Two-electron density-matrix bounds for triplet ScBr, (8e, 9o)

The bond length is set to 2.45 Å. H is the Coulomb Hamiltonian of 8 electrons in the 9 natural orbitals of a ³A₁ CASSCF/cc-pVDZ solution, with 24 inner orbitals (13 a₁, 1 a₂, 5 b₁, 5 b₂) kept full. This finite model is defined by its integrals in double precision, and its lower bounds say nothing about the continuum.

Orbitals (C2v labels; outer means beyond the valence shells):
1 (b₁), 2 (b₂): Br 4pπ
3 (a₁): Br 4pσ
4 (a₁): Sc 3dδ
5 (a₁): Sc 4sσ
6 (b₁), 7 (b₂): outer Br dπ
8 (a₁): outer Br dσ
9 (a₂): outer Br dδ

The determinant Φ with occupations |222110000⟩ and unpaired spins up lies at −3332.2331 hartree. E is H's lowest triplet eigenvalue, in millihartree (mEh) from there, and −E will be called the correlation energy. How closely does each positivity condition bound E, and what does it forbid?

Energy bounds are rounded outwards (lower ones down, upper ones up). The gaps and percentages that follow come from the printed numbers, and are rounded down where marked ≥.

⟨H⟩ is linear in the one- and two-electron density matrices (the moments), so its minimum under conditions that every state obeys is a lower bound, here certified in interval arithmetic. The minimizing moments are called the optimum. With annihilators a, occupations n = a†a and their total N, ⟨B†B⟩ ≥ 0 for any linear combination B of monomials aa (D), a†a† (Q) or a†a (G). For aaa (T1) or a†aa (T2), the three-electron terms cancel in ⟨B†B + BB†⟩ ≥ 0. T2′ is ⟨B†B + CC†⟩ ≥ 0, where C is of type a†aa and B adds single annihilators to it. The moments are averaged over the triplet (Ψ's below, too), and obey the sum rules ⟨S²⟩ = 2 and ⟨X(N − 8)⟩ = 0 for X = 1 or a†a. So the 8 electrons form 9 singlet and 19 triplet pairs, and the 10 holes 14 and 31. The 498 distinct moments fill blocks of these sizes.
operators | A₁ | A₂ | B₁ | B₂
D, Q, spin 0 | 17 | 8 | 10 | 10
D, Q, spin 1 | 8 | 8 | 10 | 10
G, spin 0 | 25 | 16 | 20 | 20
G, spin 1 | 25 | 16 | 20 | 20
T1, spin 1/2 | 64 | 56 | 60 | 60
T1, spin 3/2 | 16 | 24 | 22 | 22
T2, spin 1/2 | 196 | 169 | 182 | 182
T2, spin 3/2 | 80 | 80 | 82 | 82

H couples Φ by V = 127 mEh to a function with occupations |211110110⟩ that lies Δ = 1544 above it, so those two alone reach about Δ/2 − √(V² + Δ²/4) = −10. Full CI (1,856 ³A₁ functions) gives a state Ψ with the leading weights |222110000⟩ 0.967, |211110110⟩ 0.0042, |121111010⟩ 0.0042, |112111100⟩ 0.0031, |220110020⟩ 0.0028, |211111001⟩ 0.0025 and occupations 1.980, 1.980, 1.973, 1.000, 1.000, 0.018, 0.018, 0.017, 0.013. Ψ proves E ≤ −59.2730 and is numerically exact, so a lower bound's gap to that is its own slack. Among cheaper upper bounds, CISD (142 functions) gives −58.00, CISDT (612 functions) gives −58.02 and CISDTQ (1,308 functions) gives −59.2668, with excitations counted by orbital occupations.

In the ladder, Pauli caps each spin orbital at one electron. An eigenvalue is the least value of a condition's mean square over B with coefficients of norm 1, and the last column has those below −10⁻⁵ of the next two conditions, at each optimum.
conditions | E ≥ | gap | gap over −E | seconds | eigenvalues
D | −1943 | 1883.727 | 3178% | 0.08 | Q −3.0, G −12
D+Pauli | −1595 | 1535.727 | 2591% | 0.1 | Q −1.0, G −5.9
DQ | −572 | 512.727 | 865% | 0.1 | G −1.5, T1 −0.50
DG | −73.81 | 14.537 | 25% | 0.2 | Q −0.050, T1 −0.047
DQG | −70.82 | 11.547 | 19% | 0.2 | T1 −0.0079, T2 −0.010
DQG+T1 | −64.46 | 5.187 | 8.8% | 0.6 | T2 −0.0048, T2′ −0.0058
DQG+T2 | −59.984 | 0.711 | 1.2% | 4.1 | T1 −0.00005, T2′ −0.00050
DQG+T1+T2 | −59.981 | 0.708 | 1.2% | 4.4 | T2′ −0.00049
DQG+T1+T2′ | −59.4056 | 0.1326 | 0.22% | 4.9 | –

D alone lets orbital 4 [Sc 3dδ] hold 4.00 electrons, and Pauli closes 18% of the D gap.

The D+Pauli optimum violates Q, for example on orbital 4 [Sc 3dδ]. For B = a†₄↑a†₄↓, B†B = (1−n₄↑)(1−n₄↓) = 1 − n₄↑ − n₄↓ + n₄↑n₄↓ has the rounded mean 0.000 in Ψ, but −1.000 in that optimum. In all, Q closes 67% of the D+Pauli gap. Imposing this inequality alone gives E ≥ −1360, or 23% of the gain from Q.

The DQ optimum violates G, for example on orbitals 1 [Br 4pπ], 5 [Sc 4sσ] and 6 [outer Br dπ]. Take B₁ = a†₅↑a₁↑ and B₂ = a†₅↑a₆↑.
rounded mean of | Ψ | DQ
B₁†B₁ = n₁↑(1−n₅↑) = n₁↑ − n₁↑n₅↑ | 0.495 | 0.367
B₂†B₂ = (1−n₅↑)n₆↑ = n₆↑ − n₅↑n₆↑ | 0.005 | −0.026
B₁†B₂ = (1 − n₅↑)a†₁↑a₆↑ | 0.001 | 0.255
The last column's −0.026 for B₂ is already impossible, and the cross term makes it worse. For B = B₁ − 2B₂, ⟨B†B⟩ = 0.367 − 4×0.026 − 4×0.255 = −0.757, against 0.511 in Ψ. In all, G closes 98% of the DQ gap. Imposing this 2×2 block alone gives E ≥ −570, or 0.4% of the gain from G. All of G on these 3 orbitals gives E ≥ −555, or 3.4% of that gain.

The DG optimum violates Q, for example on orbitals 3 [Br 4pσ] and 5 [Sc 4sσ]. Take B₁ = a†₃↑a†₃↓ and B₂ = a†₅↑a†₅↓.
rounded mean of | Ψ | DG
B₁†B₁ = (1−n₃↑)(1−n₃↓) = 1 − n₃↑ − n₃↓ + n₃↑n₃↓ | 0.007 | 0.008
B₂†B₂ = (1−n₅↑)(1−n₅↓) = 1 − n₅↑ − n₅↓ + n₅↑n₅↓ | 0.000 | 0.001
B₁†B₂ = a₃↓a₃↑a†₅↑a†₅↓ = a†₅↑a†₅↓a₃↓a₃↑ | 0.000 | −0.036
In the last column the cross term's size exceeds the Cauchy–Schwarz limit √(0.008×0.001) = 0.003. For B = B₁ + B₂, ⟨B†B⟩ = 0.008 + 0.001 − 2×0.036 = −0.063, against 0.007 in Ψ. In all, Q closes 21% of the DG gap. Imposing this 2×2 block alone gives E ≥ −73.73, or 2.7% of the gain from Q. All of Q on these 2 orbitals gives E ≥ −73.71, or 3.3% of that gain.

The DQG optimum violates T1, for example on orbitals 1, 2 [Br 4pπ] and 9 [outer Br dδ]. For B = a₉↑a₂↑a₁↑ (braces are anticommutators), {B†, B} = n₁↑n₂↑n₉↑ + (1−n₁↑)(1−n₂↑)(1−n₉↑) = 1 − n₁↑ − n₂↑ − n₉↑ + n₁↑n₂↑ + n₁↑n₉↑ + n₂↑n₉↑ has the mean 0.001 in Ψ, but −0.003 in that optimum. In all, T1 closes 55% of the DQG gap. Imposing this inequality alone gives E ≥ −70.50, or 5.0% of the gain from T1. All of T1 on these 3 orbitals gives E ≥ −70.49, or 5.2% of that gain.

The DQG optimum violates T2, for example on orbitals 3 [Br 4pσ] and 5 [Sc 4sσ]. For B = a†₃↓a₅↑a₃↑, {B†, B} = n₃↑(1−n₃↓)n₅↑ + (1−n₃↑)n₃↓(1−n₅↑) = n₃↓ − n₃↑n₃↓ + n₃↑n₅↑ − n₃↓n₅↑ has the mean 0.007 in Ψ, but −0.004 in that optimum. In all, T2 closes 94% of the DQG gap. Imposing this inequality alone gains next to nothing. All of T2 on these 2 orbitals gains next to nothing.

The DQG+T1 optimum violates T2, for example on orbitals 4 [Sc 3dδ] and 9 [outer Br dδ]. Take B₁ = n₉↑a₄↑, B₂ = n₉↓a₄↑ and B₃ = a†₉↓a₉↑a₄↓.
rounded mean of | Ψ | DQG+T1
{B₁†, B₁} = n₄↑n₉↑ + (1−n₄↑)n₉↑ = n₉↑ | 0.0064 | 0.0062
{B₂†, B₂} = n₄↑n₉↓ + (1−n₄↑)n₉↓ | 0.0064 | 0.0062
{B₃†, B₃} = n₄↓n₉↑(1−n₉↓) + (1−n₄↓)(1−n₉↑)n₉↓ | 0.0033 | 0.0005
{B₁†, B₂} = n₄↑n₉↑n₉↓ + (1−n₄↑)n₉↑n₉↓ = n₉↑n₉↓ | 0.0031 | 0.0042
{B₁†, B₃} = a†₉↓a₉↑a₄↓a†₄↑a†₉↑a₉↑ = −a†₄↑a†₉↓a₉↑a₄↓ | 0.0000 | −0.0015
{B₂†, B₃} = a†₄↑a†₉↓a₉↓a†₉↓a₉↑a₄↓ = a†₄↑a†₉↓a₉↑a₄↓ | 0.0000 | 0.0015
For B = B₁ − B₂ + 2B₃, the last column gives ⟨B†B + BB†⟩ = 0.0062 + 0.0062 + 4×0.0005 − 2×0.0042 − 4×0.0015 − 4×0.0015 = −0.0060, against 0.0198 in Ψ. In all, T2 closes 86% of the DQG+T1 gap. Imposing this 3×3 block alone gains next to nothing. All of T2 on these 2 orbitals gains next to nothing.

T2′ closes 81% of the DQG+T1+T2 gap. Its eigenvalue −0.00049 at that optimum belongs to B = 0.82 a₃↑ − 0.16 n₁↑a₃↑ − 0.16 n₂↑a₃↑ − 0.15 n₉↑a₃↑ − 0.13 n₆↑a₃↑ + …

The optima's moments, here and above, are uncertified. In this selection, n with no arrow counts both spins, and S is an orbital's spin.
rounded mean of | Ψ | DQG+T1+T2′ | DQG+T1 | DQG | DQ
n₁, n₂ | 1.980 | 1.980 | 1.975 | 1.974 | 1.795
n₃ | 1.973 | 1.972 | 1.971 | 1.970 | 1.804
n₄ | 1.000 | 1.000 | 1.000 | 0.999 | 1.000
n₅ | 1.000 | 1.000 | 1.008 | 0.999 | 1.002
n₆, n₇ | 0.018 | 0.018 | 0.019 | 0.023 | 0.193
n₈ | 0.017 | 0.018 | 0.020 | 0.022 | 0.169
n₉ | 0.013 | 0.013 | 0.012 | 0.016 | 0.048
a†₈↑a†₈↓a₃↓a₃↑ | −0.053 | −0.053 | −0.064 | −0.065 | −0.230
a†₆↑a†₆↓a₁↓a₁↑ | −0.044 | −0.045 | −0.054 | −0.054 | −0.175
a†₆↑a†₆↓a₃↓a₃↑ | −0.044 | −0.044 | −0.050 | −0.060 | −0.174
S₄·S₅ | 0.250 | 0.250 | 0.248 | 0.249 | 0.000
S₃·S₈ | −0.006 | −0.006 | −0.005 | −0.004 | 0.000

So −59.4056 ≤ E ≤ −59.2730. CISD provably holds at least 58.00/70.82 ≥ 81.8% of the correlation energy by DQG, and 58.00/59.4056 ≥ 97.6% by DQG+T1+T2′.